Testing second-order perturbation theory for a linear rotor in an axial field

(a) A linear rotor has H = L² + V with V = −cos θ − 2 cos²θ, in units of its rotational constant. E₀ is its lowest energy with L_z = 1. Let C be the energy through second order in P = V. First order is too high and the second-order term is negative, which suggests E₀ ≥ C. Prove or refute this.
(b) As in (a), with V = −2 cos θ − 2 cos²θ.

Bounds are rounded outwards (lower ones down, upper ones up), and in the proof C is rounded towards E₀. Gaps and percentages come from the rounded numbers as printed.

(a) Writing ψ = f(θ) sin θ e^(iϕ) turns H into −∇² + V on f, where ∇²f = f″ + 3f′ cot θ, with weight sin³θ, and V gains the constant 2. With c = cos θ ∈ [−1, 1] and the constant 2 included, V = −2c² − c + 2.

Without P = −2c² − c the state is φ = 1, at energy 2. Averaging over the normalized measure, ⟨cⁿ⁺²⟩/⟨cⁿ⟩ = (n + 1)/(n + 5) and odd moments vanish, so ⟨c²⟩ = 1/5 and ⟨c⁴⟩ = 3/35. Then the first order is ⟨−2c² − c⟩ = −2/5. The correction gφ solves −∇²g = 2c² + c − 2/5, and matching powers gives g = c²/5 + c/4. The second order is
  ⟨g(P + 2/5)⟩ = ⟨−2c⁴/5 − 7c³/10 − 17c²/100 + c/10⟩ = −6/175 − 17/500 = −239/3500
so C = 2 − 2/5 − 239/3500 = 5361/3500 > 1.5317.

Take f = 1 + c/3 + c²/3, so that f′ = (−2c/3 − 1/3) sin θ. Averaging over the normalized measure, ⟨cⁿ⁺²⟩/⟨cⁿ⟩ = (n + 1)/(n + 5) and odd moments vanish, so ⟨c²⟩ = 1/5, ⟨c⁴⟩ = 3/35 and ⟨c⁶⟩ = 1/21. Then
  norm = ⟨c⁴/9 + 2c³/9 + 7c²/9 + 2c/3 + 1⟩ = 1/105 + 7/45 + 1 = 367/315
  kinetic = ⟨−4c⁴/9 − 4c³/9 + c²/3 + 4c/9 + 1/9⟩ = −4/105 + 1/15 + 1/9 = 44/315
  potential = ⟨−2c⁶/9 − 5c⁵/9 − 14c⁴/9 − 5c³/3 − 10c²/9 + c/3 + 2⟩ = −2/189 − 2/15 − 2/9 + 2 = 1544/945
and E₀ ≤ (44/315 + 1544/945)/(367/315) = 1676/1101 < 1.5223. That is less than C, so the claim is false.

A valid lower bound. For real W(θ), integrating ‖f′ + Wf‖² by parts gives H = A†A + U, with A = d/dθ + W and U = V + div W − W², where div W = W′ + 3W cot θ. As A†A ≥ 0, E₀ ≥ inf U, and a number lies under U if the difference can be written with no negative term. With W = (bc + a) sin θ, U = b²c⁴ + 2abc³ + (a² − b² + 5b − 2)c² + (−2ab + 4a − 1)c − a² − b + 2, and inf U is largest near a = 0.287 and b = 0.409. For W = (5c/12 + 7/24) sin θ,
  div W = 25c²/12 + 7c/6 − 5/12 and W² = −25c⁴/144 − 35c³/144 + 17c²/192 + 35c/144 + 49/576
  U = 25c⁴/144 + 35c³/144 − c²/192 − 11c/144 + 863/576
  U − 37/25 = (25/144)(c² + 7c/10 − 3/10)² + (1/72)(c − 1/8)² + 31/12800 ≥ 0
so E₀ ≥ 37/25 = 1.48.

So 1.4800 ≤ E₀ ≤ 1.5223, a gap of 0.94% of the height above the bottom of the well (4.52). Numerically (uncertified) E₀ ≈ 1.51939. On the same scale the lower bound misses it by 0.87%, and the upper by 0.064%. C ≈ 1.53171 lies above the numerical E₀ by 0.27% of that scale.

(b) With c = cos θ ∈ [−1, 1] and the constant 2 included, V = −2c² − 2c + 2.

Without P = −2c² − 2c the state is φ = 1, at energy 2. Averaging over the normalized measure, ⟨cⁿ⁺²⟩/⟨cⁿ⟩ = (n + 1)/(n + 5) and odd moments vanish, so ⟨c²⟩ = 1/5 and ⟨c⁴⟩ = 3/35. Then the first order is ⟨−2c² − 2c⟩ = −2/5. The correction gφ solves −∇²g = 2c² + 2c − 2/5, and matching powers gives g = c²/5 + c/2. The second order is
  ⟨g(P + 2/5)⟩ = ⟨−2c⁴/5 − 7c³/5 − 23c²/25 + c/5⟩ = −6/175 − 23/125 = −191/875
so C = 2 − 2/5 − 191/875 = 1209/875 > 1.3817.

Take f = 1 + 2c/3 + c²/3, so that f′ = (−2c/3 − 2/3) sin θ. Averaging over the normalized measure, ⟨cⁿ⁺²⟩/⟨cⁿ⟩ = (n + 1)/(n + 5) and odd moments vanish, so ⟨c²⟩ = 1/5, ⟨c⁴⟩ = 3/35 and ⟨c⁶⟩ = 1/21. Then
  norm = ⟨c⁴/9 + 4c³/9 + 10c²/9 + 4c/3 + 1⟩ = 1/105 + 2/9 + 1 = 388/315
  kinetic = ⟨−4c⁴/9 − 8c³/9 + 8c/9 + 4/9⟩ = −4/105 + 4/9 = 128/315
  potential = ⟨−2c⁶/9 − 10c⁵/9 − 26c⁴/9 − 4c³ − 22c²/9 + 2c/3 + 2⟩ = −2/189 − 26/105 − 22/45 + 2 = 1184/945
and E₀ ≤ (128/315 + 1184/945)/(388/315) = 392/291 < 1.3471. That is less than C, so the claim is false.

A valid lower bound. With W = (bc + a) sin θ, U = b²c⁴ + 2abc³ + (a² − b² + 5b − 2)c² + (−2ab + 4a − 2)c − a² − b + 2, and inf U is largest near a = 0.541 and b = 0.361. For W = (3c/8 + 11/20) sin θ,
  div W = 15c²/8 + 11c/5 − 3/8 and W² = −9c⁴/64 − 33c³/80 − 259c²/1600 + 33c/80 + 121/400
  U = 9c⁴/64 + 33c³/80 + 59c²/1600 − 17c/80 + 529/400
  U − 63/50 = (c − 2/5)²[(c + 1)(9c/64 + 123/320) + 79/53600] + (2601/53600)(c + 32/255)² ≥ 0
so E₀ ≥ 63/50 = 1.26.

So 1.2600 ≤ E₀ ≤ 1.3471, a gap of 1.6% of the height above the bottom of the well (5.34). Numerically (uncertified) E₀ ≈ 1.34255. On the same scale the lower bound misses it by 1.5%, and the upper by 0.085%. C ≈ 1.38171 lies above the numerical E₀ by 0.73% of that scale.